Squares of differential operators for a position-dependent mass

(a) On the line, with p = −i d/dx, let H = px²p + p² + 4x⁴. Enclose E₀, the infimum of ⟨H⟩.
(b) As in (a), with H = 2px²p + p² + 4x⁴.
(c) As in (a), with H = 4px²p + p² + 4x⁴.

Bounds are rounded outwards (lower ones down, upper ones up). Gaps and percentages come from the rounded numbers as printed.

(a) H is real, so take ψ real. Products are reduced by parts: ∫fψψ′ = −½∫f′ψ².

The squares
  4‖x²ψ − (1/4)ψ‖² = ⟨4x⁴ − 2x² + 1/4⟩
  ‖xψ′‖² = ⟨px²p⟩
  ‖ψ′ + (7/5)xψ‖² = ⟨p² + (49/25)x² − 7/5⟩
  (1/25)‖xψ‖² = ⟨(1/25)x²⟩
add up to ⟨H − 23/20⟩, so E₀ ≥ 23/20 = 1.15.

Mixing xψ′ into the squares does better:
  4‖x²ψ + (1/2)xψ′‖² = ⟨px²p + 4x⁴ − 6x²⟩
  ‖ψ′ + (12/5)xψ‖² = ⟨p² + (144/25)x² − 12/5⟩
  (6/25)‖xψ‖² = ⟨(6/25)x²⟩
These add up to ⟨H − 12/5⟩, so E₀ ≥ 12/5 = 2.4.

The state e^(−5x²/4) has ⟨px²p⟩ = 3/4, ⟨p²⟩ = 5/4 and ⟨x⁴⟩ = 3/25, so E₀ ≤ 3/4 + 5/4 + 12/25 = 62/25 = 2.48.

So 2.400 ≤ E₀ ≤ 2.480, a gap of 4.1% of the height above the least value of H's Weyl symbol (1.96). Numerically (uncertified) E₀ ≈ 2.4647. On the same scale the lower bounds 1.150 and 2.400 miss it by 67% and 3.3%, and the upper by 0.78%.

(b) The squares
  4‖x²ψ − (1/4)ψ‖² = ⟨4x⁴ − 2x² + 1/4⟩
  2‖xψ′‖² = ⟨2px²p⟩
  ‖ψ′ + (7/5)xψ‖² = ⟨p² + (49/25)x² − 7/5⟩
  (1/25)‖xψ‖² = ⟨(1/25)x²⟩
add up to ⟨H − 23/20⟩, so E₀ ≥ 23/20 = 1.15.

Mixing xψ′ into the squares does better:
  4‖x²ψ + (7/10)xψ′ + (1/5)ψ‖² = ⟨(49/25)px²p + 4x⁴ − (34/5)x² − 2/5⟩
  (1/25)‖xψ′ + ψ‖² = ⟨(1/25)px²p⟩
  ‖ψ′ + (13/5)xψ‖² = ⟨p² + (169/25)x² − 13/5⟩
  (1/25)‖xψ‖² = ⟨(1/25)x²⟩
These add up to ⟨H − 3⟩, so E₀ ≥ 3.

The state e^(−x²) has ⟨px²p⟩ = 3/4, ⟨p²⟩ = 1 and ⟨x⁴⟩ = 3/16, so E₀ ≤ 3/2 + 1 + 3/4 = 13/4 = 3.25.

So 3.000 ≤ E₀ ≤ 3.250, a gap of 12% of the height above the least value of H's Weyl symbol (2.16). Numerically (uncertified) E₀ ≈ 3.1648. On the same scale the lower bounds 1.150 and 3.000 miss it by 93% and 7.6%, and the upper by 3.9%.

(c) The squares
  4‖x²ψ − (1/4)ψ‖² = ⟨4x⁴ − 2x² + 1/4⟩
  4‖xψ′‖² = ⟨4px²p⟩
  ‖ψ′ + (7/5)xψ‖² = ⟨p² + (49/25)x² − 7/5⟩
  (1/25)‖xψ‖² = ⟨(1/25)x²⟩
add up to ⟨H − 23/20⟩, so E₀ ≥ 23/20 = 1.15.

Mixing xψ′ into the squares does better:
  4‖x²ψ + xψ′ + (3/8)ψ‖² = ⟨4px²p + 4x⁴ − 9x² − 15/16⟩
  ‖ψ′ + 3xψ‖² = ⟨p² + 9x² − 3⟩
These add up to ⟨H − 63/16⟩, so E₀ ≥ 63/16 > 3.93.

The state e^(−x²) has ⟨px²p⟩ = 3/4, ⟨p²⟩ = 1 and ⟨x⁴⟩ = 3/16, so E₀ ≤ 3 + 1 + 3/4 = 19/4 = 4.75.

So 3.93 ≤ E₀ ≤ 4.75, a gap of 33% of the height above the least value of H's Weyl symbol (2.45). Numerically (uncertified) E₀ ≈ 4.449. On the same scale the lower bounds 1.15 and 3.93 miss it by 135% and 21%, and the upper by 12%.